Young-diagram inequalities for the SU(5) cross-coupled ladder

For each n ∈ ℤ, the sites aₙ and bₙ have five states (colours), P swaps two sites, and

H = Σₙ [2 [P(aₙ, aₙ₊₁) + P(bₙ, bₙ₊₁)] + P(aₙ, bₙ) + 4 [P(aₙ, bₙ₊₁) + P(bₙ, aₙ₊₁)]].

Bound the ground-state energy per cell, e, in exact rationals.

Bounds are rounded outwards (lower ones down, upper ones up), but values after ≈ are rounded to the nearest. The gap and percentages come from the printed bounds.

Averaged over n, let x = ⟨P(aₙ, aₙ₊₁) + P(bₙ, bₙ₊₁)⟩/2, y = ⟨P(aₙ, bₙ)⟩ and z = ⟨P(aₙ, bₙ₊₁) + P(bₙ, aₙ₊₁)⟩/2, so that e = 4x + y + 8z. A block here is two groups of sites, with one coupling inside each and one between them. The sum P(A) of all swaps in a group equals Σ(column − row) over the boxes of its Young diagram, which has at most five rows and is written by row lengths. The swaps across are P(A; B) = P(A ∪ B) − P(A) − P(B), and α⊗β → γ gives the diagrams of A, B and A ∪ B. A block's lowest level, averaged over its images under the lattice's symmetries, is a linear inequality on the means, and a linear program combines these.

Single bonds give x ≥ −1, y ≥ −1 and z ≥ −1, so e ≥ −4 − 1 − 8 = −13. Such blocks of three, four or five gain nothing in x, y and z alone.

Blocks of up to six sites:
- 2P(a₁, a₂; b₁) − P(a₁, a₂) is least for [11]⊗[1] → [111], at 2(−3 + 1) − (−1) = −3, tied with [2]⊗[1] → [21], so −x + 2y + 2z ≥ −3.
- P(a₁, b₁, a₃, b₃; a₂, b₂) − P(a₂, b₂) is least for [1111]⊗[2] → [21111], at (−9 + 6 − 1) − 1 = −5, tied with [211]⊗[11] → [21111], [211]⊗[2] → [2211] and [22]⊗[2] → [222], so 4x − y + 4z ≥ −5 (the last optimum had −7).
Then e = (8/7)(−x + 2y + 2z) + (9/7)(4x − y + 4z) + (4/7)z ≥ −24/7 − 45/7 − 4/7 = −73/7 ≈ −10.4286. An optimal point is x = −3/7, y = −5/7, z = −1.

Bring in the uncoupled p = ⟨P(aₙ, aₙ₊₂) + P(bₙ, bₙ₊₂)⟩/2, which must cancel in the end:
- P(a₁, b₂, b₃; b₁, a₂, a₃) is least for [111]⊗[21] → [21111], at −9 + 3 − 0 = −6, tied with [21]⊗[111] → [21111], so 2x + 3y + 2z + 2p ≥ −6.
- 2P(a₁, a₃; b₂) − P(a₁, a₃) is least for [11]⊗[1] → [111], at 2(−3 + 1) − (−1) = −3, tied with [2]⊗[1] → [21], so 4z − p ≥ −3.
Then e = (3/4)(4x − y + 4z) + (1/2)(2x + 3y + 2z + 2p) + (1/4)y + (4z − p) ≥ −15/4 − 3 − 1/4 − 3 = −10. An optimal point is x = −3/4, y = −1, z = −3/4, p = 0.

All two-group blocks of up to six among seven consecutive sites (ordered a₁, b₁, a₂, …), with 7 unknowns, stay at −10. The uncoupled p was picked with hindsight, by trying subsets of the means in this program's certificate.

From above, take products of antisymmetrized blocks. A swap is −1 inside one, and between blocks its mean is the chance of equal colours. Periods of 1, 2, 3, 4 and 5 cells were searched.
- Single sites, repeated every two cells: give colour 1 to a₁, colour 2 to b₁, colour 3 to a₂ and colour 4 to b₂. Then x = 0, y = 0 and z = 0, so e ≤ 0.
- Pairs, repeated every three cells: antisymmetrize b₁a₂ in colours {1, 2}, b₂a₃ in colours {3, 4} and b₃a₄ in colours {3, 5}. Then x = (4×0 + 2×1/4)/6 = 1/12, y = (2×0 + 1/4)/3 = 1/12 and z = (−3×1 + 1/4 + 2×0)/6 = −11/24, so e ≤ −13/4 = −3.25.
- Up to five sites, repeated every five cells: antisymmetrize a₁b₁a₂b₂a₃ in a singlet and b₃a₄b₄a₅b₅ in a singlet. Then x = (−6×1 + 4×1/5)/10 = −13/25, y = (−4×1 + 1/5)/5 = −19/25 and z = (−6×1 + 4×1/5)/10 = −13/25, so e ≤ −7.

Numerically, weighted clusters of 7 sites certify e ≥ −9.505 (0.3 s), and a matrix-product state of bond dimension 32 certifies e ≤ −7.530 (38 s). The gap between the rational bounds −10 and −7 is 3.00, about 30% of the best upper bound's depth below the infinite-temperature energy of 2.6.

The matrix-product state has x = −0.539, y = −0.992, z = −0.548 and p = 0.197 (uncertified).

With coupling J on the z bonds, e = 4x + y + 2Jz. Keep to coupled pairs. Other blocks then matter too:
- 2P(b₁, a₂; a₁) − P(b₁, a₂) is least for [11]⊗[1] → [111], at 2(−3 + 1) − (−1) = −3, tied with [2]⊗[1] → [21], so 2x + 2y − z ≥ −3.

J | optimal x, y, z | e ≥
0 to 4/5 | −1, −5/7, −3/7 | −33/7 − (6/7)J
4/5 to 2 | −5/6, −1, −2/3 | −13/3 − (4/3)J
2 to 26/7 | −2/3, −1, −5/6 | −11/3 − (5/3)J
26/7 to 8 | −3/7, −5/7, −1 | −17/7 − 2J